Contact forces on a line: energy bounds for ABCD with masses 4 : 1 : 6 : 6

Particles on a continuous line, at zero total momentum, have H = Σpᵢ²/2mᵢ − Σgᵢⱼ δ(xᵢ − xⱼ), with ħ = 1, masses m_A = 4, m_B = 1, m_C = 6 and m_D = 6, and couplings g_AB = 2, g_AC = 2, g_AD = 3, g_BC = 2, g_BD = 1 and g_CD = 1. Bound the bottom E of the spectrum of ABCD, and test its stability.

Bounds given as decimals are rounded outwards (lower ones down, upper ones up), and decimal values of ε down. Percentages come from the printed numbers.

Pairs. If the kinetic energy is shared out as Σaᵢⱼpᵢⱼ², with pᵢⱼ conjugate to xᵢ − xⱼ, each attractive pair contributes at least −g²/4a. With μ the reduced mass, the naive a = 1/(6μ) drops the pairs' overall motion, and Hall and Post's a = (mᵢ + mⱼ)/(2μΣm) does not. Their optimized version also mixes spectators' momenta into each pᵢⱼ (particles are numbered alphabetically). Percentages are gaps to the best upper bound, relative to its size.
The attractive pairs AB, AC, AD, BC, BD and CD get a = (5/24, 5/72, 5/72, 7/36, 7/36, 1/18) and E ≥ −24/5 − 72/5 − 162/5 − 36/7 − 9/7 − 9/2 = −4377/70 (107%), or a = (25/136, 25/204, 25/204, 49/204, 49/204, 2/17) and E ≥ −136/25 − 204/25 − 459/25 − 204/49 − 51/49 − 17/8 ≥ −39.29 (30%). With p₁₂ = (p₁ − p₂)/2 + (5/14)p₃ + (11/28)p₄, p₁₃ = (p₁ − p₃)/2 + (1/8)p₄, p₁₄ = (p₁ − p₄)/2, p₂₃ = (p₂ − p₃)/2 − (5/14)(p₁ + p₄), p₂₄ = (p₂ − p₄)/2 − (11/28)p₁ − (5/14)p₃ and p₃₄ = (p₃ − p₄)/2 − (1/8)p₁, the shares can be a = (0.26238, 0.12851, 0.17670, 0.24598, 0.13119, 0.064257), rounded down, and E ≥ −34.19 (13%).

Orderings. Cut space into the orderings of the particles, and split each contact's g into shares y and y′ for the two orderings that meet there. In one ordering, give the particles numbers u that step up by y from left to right. Completing the squares |∂ᵢΨ + 2mᵢuᵢΨ|², with Σmu shifted to 0, absorbs those shares and leaves the energy ε = −2[Σmu² − (Σmu)²/Σm], so E ≥ min ε. One choice is y = g/2. Another is Barta's, 2mᵢuᵢ = −∂ᵢ ln ψ for ψ = exp(−Σκᵢⱼ|xᵢ − xⱼ|) with κ = μg, and then ε is ψ's local energy. Mirror images are counted together.
Here κ = 8/5 (AB), 24/5 (AC), 36/5 (AD), 12/7 (BC), 6/7 (BD) and 3 (CD).
ordering | ε for y = g/2 | 2mu from ψ | its ε
ABCD | −557/17 | −68/5, −34/35, 123/35, 387/35 | −34.81
ABDC | −341/17 | −68/5, −34/35, 177/35, 333/35 | −33.27
ACBD | −557/17 | −68/5, 3/35, 86/35, 387/35 | −36.33
ACDB | −13 | −68/5, 3/35, 327/35, 146/35 | −39.10
ADBC | −749/17 | −68/5, 117/35, 26/35, 333/35 | −31.88
ADCB | −429/17 | −68/5, 117/35, 213/35, 146/35 | −35.84
BACD | −305/17 | −146/35, −52/5, 123/35, 387/35 | −33.44
BADC | −509/17 | −146/35, −52/5, 177/35, 333/35 | −31.90
BCAD | −797/17 | −146/35, −213/35, −4/5, 387/35 | −22.06
BDAC | −749/17 | −146/35, −327/35, 4, 333/35 | −25.52
CABD | −665/17 | −333/35, −4, 86/35, 387/35 | −22.76
CBAD | −1277/17 | −333/35, −26/35, −4/5, 387/35 | −18.09
Halving is limited by CBAD, where u = (0, 1, 2, 7/2) and E ≥ −2[181/2 − 30²/17] = −1277/17 (149%). Barta's choice is limited by ACDB, and gives E ≥ −39.10 (30%).

Best shares. Maximizing min ε, with y + y′ ≥ g at each contact, is a convex problem, whose solution is rounded here. The last column compares its multipliers with the orderings' probabilities in the best one-term trial state, each rounded so that they add up to 1.
ordering | y | ε | probability
ABCD | 1.08, 0.792, 0.567 | −30.35 | 0.038 / 0.034
ABDC | 1.194, 0.782, 0.433 | −30.35 | 0.041 / 0.041
ACBD | 1.378, 1.208, −0.183 | −30.32 | 0.040 / 0.034
ACDB | 1.497, 0.677, 1.183 | −30.35 | 0.117 / 0.100
ADBC | 1.699, 0.218, 0.574 | −30.33 | 0.050 / 0.052
ADCB | 1.74, 0.323, 1.426 | −30.34 | 0.138 / 0.128
BACD | 0.92, 1.452, 0.617 | −30.33 | 0.115 / 0.109
BADC | 0.806, 1.654, 0.383 | −30.35 | 0.129 / 0.131
BCAD | 1.487, 0.548, 1.26 | −30.35 | 0.126 / 0.138
BDAC | 1.127, 1.346, 0.503 | −30.34 | 0.123 / 0.131
CABD | 0.622, 1.595, −0.127 | −30.36 | 0.039 / 0.045
CBAD | 0.513, 0.405, 1.301 | −30.34 | 0.044 / 0.057
So E ≥ −30.36, and with six decimals in y, E ≥ −30.34 (0.63%, 0.1 s).

Upper bounds. The state exp(−Σ c × gap between neighbours) is continuous if each rate c depends only on the two groups that the gap separates, and an ordering then has weight Π1/c, as does its mirror image.
Barta's ψ has c = 68/5 (A|BCD), 146/35 (B|ACD), 333/35 (C|ABD), 387/35 (D|ABC), 102/7 (AB|CD), 473/35 (AC|BD) and 359/35 (AD|BC), and the weighted mean of its unrounded ε gives E ≤ −29.81. Rates (13, 4.1, 10, 12, 14, 14, 11) give −30.02, and a sum of six such terms gives −30.15 (3.7 s).

Result. The same method bounds the fragments, whose energies are the break-up thresholds. For the whole cluster, −30.34 ≤ E ≤ −30.15. The thresholds obey E(ACD) ≥ −21.56, E(ABD) ≥ −14.34, E(BC) + E(AD) ≥ −12.52 and E(ABC) ≥ −10.45, and the rest are no lower than the last, so ABCD is stable by at least 8.5.